Certifying the spin gap of a C₁₂H₁₀ anion with two pentagons in the Hubbard model

The neutral parent is C₁₂H₁₀, with the SMILES [CH2]C1=C2C=CC=C2C([CH2])=C1C=C. Its 12 carbons, numbered in that order, have one π orbital each, and the 13 bonds are 1–2–…–9, 10–11–12, 2–10, 3–7 and 8–10. The Hamiltonian is H = −t Σ hᵢⱼ + U Σ nᵢ↑nᵢ↓, where hᵢⱼ = Σσ (c†ᵢσ cⱼσ + h.c.) hops along a bond. Here t = 1 and U = 6, so energies are in units of t.

For 13 π electrons in this finite lattice model, E(S) is the lowest energy with total spin S. Which spin lies lowest, and by how much?

Bounds are rounded outwards (lower ones down, upper ones up). Gaps and ratios come from the rounded numbers.

The Hückel levels are −2.4958, −1.7442, −1.3557, −1.0996, −0.4773, −0.4629, 0, 0.7376, 1.0494, 1.5924, 2.0953 and 2.1607, so 13 free electrons leave an open shell, with one in the orbital at 0. That level is spanned by |1⟩ + |9⟩ − |10⟩ + |12⟩. The table has the first four of the six possible spins.

S | multiplets | free electrons | E(S) ≤ (Lanczos vector)
1/2 | 339,768 | −15.27 | −0.986
3/2 | 283,140 | −14.07 | −0.606
5/2 | 94,380 | −12.54 | −0.010
7/2 | 13,728 | −9.85 | 0.865

The trial states suggest Δ = E(3/2) − E(1/2) ≈ 0.380, but a positive lower bound on Δ needs a lower bound on E(3/2) above −0.986. We minimize ⟨H⟩ over moments for which ⟨A†B⟩ is a positive semidefinite matrix, and verify the dual solution in interval arithmetic. The sector enters as ⟨A†Z⟩ = 0 for Z = Σnᵢ − 13 and the total Sᶻ − S and S⁺, which annihilate a multiplet's top state. Moments are averaged over the symmetry (1↔9, 2↔8, 3↔7, 4↔6). Rung 0 draws A and B from 1, cᵢσ, nᵢ, nᵢ↑nᵢ↓, cᵢ↑cᵢ↓ and the spins Sᵢ, and each later rung adds a family, all together with adjoints, spin-rotated images and i ↔ j.

rung | added | moments | seconds | E(1/2) ≥ | E(3/2) ≥ | Δ ≥ | Δ ≤
0 | – | 506 and 506 | 0.8 | −9.271 | −8.064 | −7.078 | 8.665
1 | nᵢ↓cᵢ↑ on the 12 atoms | 726 and 726 | 1.2 | −2.555 | −2.249 | −1.263 | 1.949
2 | Sᶻᵢcⱼ↑ + S⁻ᵢcⱼ↓ on the 13 bonds | 1599 and 1599 | 6.6 | −1.756 | −1.375 | −0.389 | 1.150
3 | Sᶻᵢ(nⱼ↓ − ½)cⱼ↑ + S⁻ᵢ(nⱼ↑ − ½)cⱼ↓ on the 13 bonds | 2913 and 2913 | 26 | −1.603 | −1.219 | −0.233 | 0.997
4 | three-site density matrices, ρ ⪰ 0 on the 19 connected triples | 4111 and 4111 | 92 | −1.358 | −1.002 | −0.016 | 0.752

No rung proves Δ > 0: the last leaves 0.396 between the bounds on E(3/2), which is 1.0 times the expected gap. The differences of each rung's two lower bounds, 0.306, 0.381, 0.384 and 0.356 from rung 1 on, are only estimates. At rung 2, a rotation-invariant mixture with only ⟨S²⟩ ≥ 15/4 has 810 moments and gives E(3/2) ≥ −1.823, a loss of 0.448. Keeping Sᶻ = 3/2 but dropping the condition on S⁺ gives −1.379, a loss of 0.004.

Some uncertified moments at rung 4, beside the symmetry-averaged trial states', are:

moment | S = 1/2, optimum | S = 1/2, trial | S = 3/2, optimum | S = 3/2, trial
⟨Sᶻ₁⟩ | 0.165 | 0.225 | 0.361 | 0.433
⟨Sᶻ₂⟩ | −0.025 | −0.089 | 0.039 | 0.032
⟨Sᶻ₃⟩ | 0.011 | 0.009 | 0.049 | 0.014
⟨Sᶻ₄⟩ | 0.012 | −0.034 | 0.148 | 0.261
⟨Sᶻ₅⟩ | 0.007 | 0.008 | 0.019 | −0.120
⟨Sᶻ₁₀⟩ | 0.096 | 0.194 | 0.103 | 0.097
⟨Sᶻ₁₁⟩ | −0.041 | −0.100 | −0.003 | −0.052
⟨Sᶻ₁₂⟩ | 0.111 | 0.175 | 0.188 | 0.096
⟨h₁₂⟩ | 0.849 | 0.879 | 0.637 | 0.528
⟨h₂₃⟩ | 0.744 | 0.656 | 0.852 | 0.888
⟨h₂,₁₀⟩ | 0.798 | 0.688 | 0.825 | 0.846
⟨h₃₄⟩ | 0.898 | 0.894 | 0.764 | 0.573
⟨h₃₇⟩ | 0.873 | 0.912 | 0.837 | 0.926
⟨h₄₅⟩ | 0.922 | 0.947 | 0.855 | 0.844
⟨h₁₀,₁₁⟩ | 0.738 | 0.640 | 0.733 | 0.600
⟨h₁₁,₁₂⟩ | 0.974 | 0.987 | 0.895 | 1.041
electrons per orbital at −0.4773 | 1.523 | 1.583 | 1.252 | 1.050
electrons per orbital at −0.4629 | 1.557 | 1.695 | 1.433 | 1.627
electrons per orbital at 0.0000 | 1.086 | 1.011 | 1.057 | 1.042
electrons per orbital at 0.7376 | 0.549 | 0.528 | 0.867 | 0.993
electrons per orbital at 1.0494 | 0.459 | 0.465 | 0.536 | 0.480

For other values of U the first rungs give these lower bounds on Δ.

U | E(1/2) ≤ | E(3/2) ≤ | difference | rung 1 | rung 2
1 | −12.009 | −11.016 | 0.993 | 0.700 | 0.842
2 | −9.166 | −8.360 | 0.806 | 0.118 | 0.480
4 | −4.564 | −4.026 | 0.538 | −0.767 | −0.070
8 | 2.003 | 2.287 | 0.284 | −1.526 | −0.560
16 | 11.715 | 11.844 | 0.129 | −1.833 | −0.766